Rotational levels of ⁸⁹Y¹H up to J = 20

For the ¹Σ⁺ state of ⁸⁹Y¹H, let ρ = r/(1.933 Å) > 0 be the scaled bond length and z = 1 − 1/ρ. At rotational quantum number J, in cm⁻¹,

H_J = 4.527(−d²/dρ² + J(J + 1)/ρ²) + V, V = 127400z² − 14000z³ − 111000z⁴ − 44000z⁵ + 310000z⁶.

The constant B = 4.527 belongs to the reduced mass 0.99653 u. V was fitted to CCSD(T)/def2-TZVPP energies from 1.48 to 2.81 Å (rms error 8 cm⁻¹ about its unrounded minimum) and made to keep a single well outside that range; the rounded numbers define H_J.

Bound the lowest eigenvalue E(J) for J ≤ 20, and the rotational constant B₀ = 4.527⟨1/ρ²⟩ of the J = 0 state. All claims are about this model, not about experiment.

Bounds, including the coefficients of linear ones, the range of B₀'s percentage change and any figure marked "at least", are rounded outwards (lower ones down, upper ones up). Gaps and percentages come from the printed numbers.

By Sturm's theorem V ≥ 106500z² for all z < 1. The right side is Kratzer's potential, 106500/ρ² − 213000/ρ + 106500. Its 1/ρ² term joins the centrifugal one, leaving a Coulomb problem at any J. With g = 106500/4.527 = 23525.5136 and n = ½ + √(g + (J + ½)²),

E(J) ≥ 106500·(1 − g/n²).

At J = 0, n = 153.881106 and E ≥ 692; at J = 20, n = 155.244188 and E ≥ 2541. The curve 106000z², also under V and with its own g = 23415.0652, gives a lower bound β on the next level when n is raised by 1.

Trial functions ρ^p exp(−bρ) have rational moments. For J = 0 take p = 167.1 and b = 166, so that (334.2 − k)⟨zᵏ⁺¹⟩ = (2.2 − 2k)⟨zᵏ⟩ + k⟨zᵏ⁻¹⟩ and ⟨z⟩ = 0.00658, ⟨z²⟩ = 0.003005152, ⟨z³⟩ = 2.335×10⁻⁵, ⟨z⁴⟩ = 2.6953×10⁻⁵, ⟨z⁵⟩ = −1.91×10⁻⁷ and ⟨z⁶⟩ = 4.139×10⁻⁷. The kinetic energy is 4.527·166²/333.2 = 374.3878 and ⟨V⟩ = 382.8563 − 0.3269 − 2.9917 + 0.0084 + 0.1283. The sum ε, rounded up below, is an upper bound, and with the variance σ² Temple's lower bound is ε − σ²/(β − ε).

J | Kratzer's bound | p | b | ε | σ² | β | Temple's bound
0 | 692 | 167.1 | 166 | 754.063 | 41.8 | 2049 | 754.029
5 | 826 | 167.26 | 166 | 888.381 | 39.7 | 2180 | 888.349
10 | 1182 | 167.7 | 166 | 1245.163 | 55.4 | 2530 | 1245.119
15 | 1757 | 167.5 | 165 | 1820.563 | 51.2 | 3093 | 1820.521
20 | 2541 | 167.6 | 164 | 2608.505 | 72.5 | 3863 | 2608.446

At J = 20 the gap between the bounds, relative to the rotational energy 1854, is 3.6% with Kratzer's curve (200 ms) and 0.0032% with Temple's (50 ms, given β). Mixing in the powers ρ^(p−2) to ρ^(p+2) gives [2608.48416, 2608.48421], or 2.7×10⁻⁶% (3 ms, given β, p and b), and with ρ^(p−4) to ρ^(p+4) the gap is 5.4×10⁻⁷% (6 ms). Those nine functions give 754.05112 ≤ E(0) ≤ 754.05113, 888.37057 ≤ E(5) ≤ 888.37058, 1245.14324 ≤ E(10) ≤ 1245.14325, 1820.54975 ≤ E(15) ≤ 1820.54976 and 2608.48420 ≤ E(20) ≤ 2608.48421.

H_J is linear in λ = J(J + 1), so E is a minimum of linear functions and concave in λ. It lies above the chord from λ = 0 to 420, and below the line given by the J = 0 trial function, whose ⟨1/ρ²⟩ is 332²/(334.2·333.2). For all 21 values of J at once,

754.05 + 4.41531λ ≤ E(J) ≤ 754.063 + 4.48101λ.

At J = 10 (λ = 110) this reads 1239.7341 ≤ E ≤ 1246.9741. The chord loses 5.4 there, against 63 for Kratzer's curve.

B₀ is the slope at λ = 0, so it lies between the slopes of the chords on either side. The operator is just as well defined for the unphysical λ = ±¼. Thirteen functions give E ≥ 752.930580 at λ = −¼, E ≤ 754.051128 at 0 and E ≥ 755.171654 at ¼, so 4.482104 ≤ B₀ ≤ 4.482192. Zero-point motion thus changes the rotational constant of ⁸⁹Y¹H by −0.9918% to −0.9897%. Dunham's first-order estimate, with ω = 2√(4.527·127400) and a₁ = −14000/127400 − 2, is B + 3B²(1 + a₁)/ω = 4.4820735, too low by at least 3.0×10⁻⁵.

Concavity also makes the rigid rotor E(0) + B₀λ an upper bound. Its certified excess, beside the usual centrifugal estimate (4.527²/127400)λ², is:

J | excess | estimate
5 | [0.1436, 0.1464] | 0.14478
10 | [1.9393, 1.9491] | 1.94642
15 | [9.206, 9.228] | 9.2656
20 | [28.050, 28.088] | 28.376

At J = 20 the estimate is too high by at least 0.28.

Gaps and ratios use the printed bounds unless stated. Intermediate decimals and uncertified values are each rounded from full precision.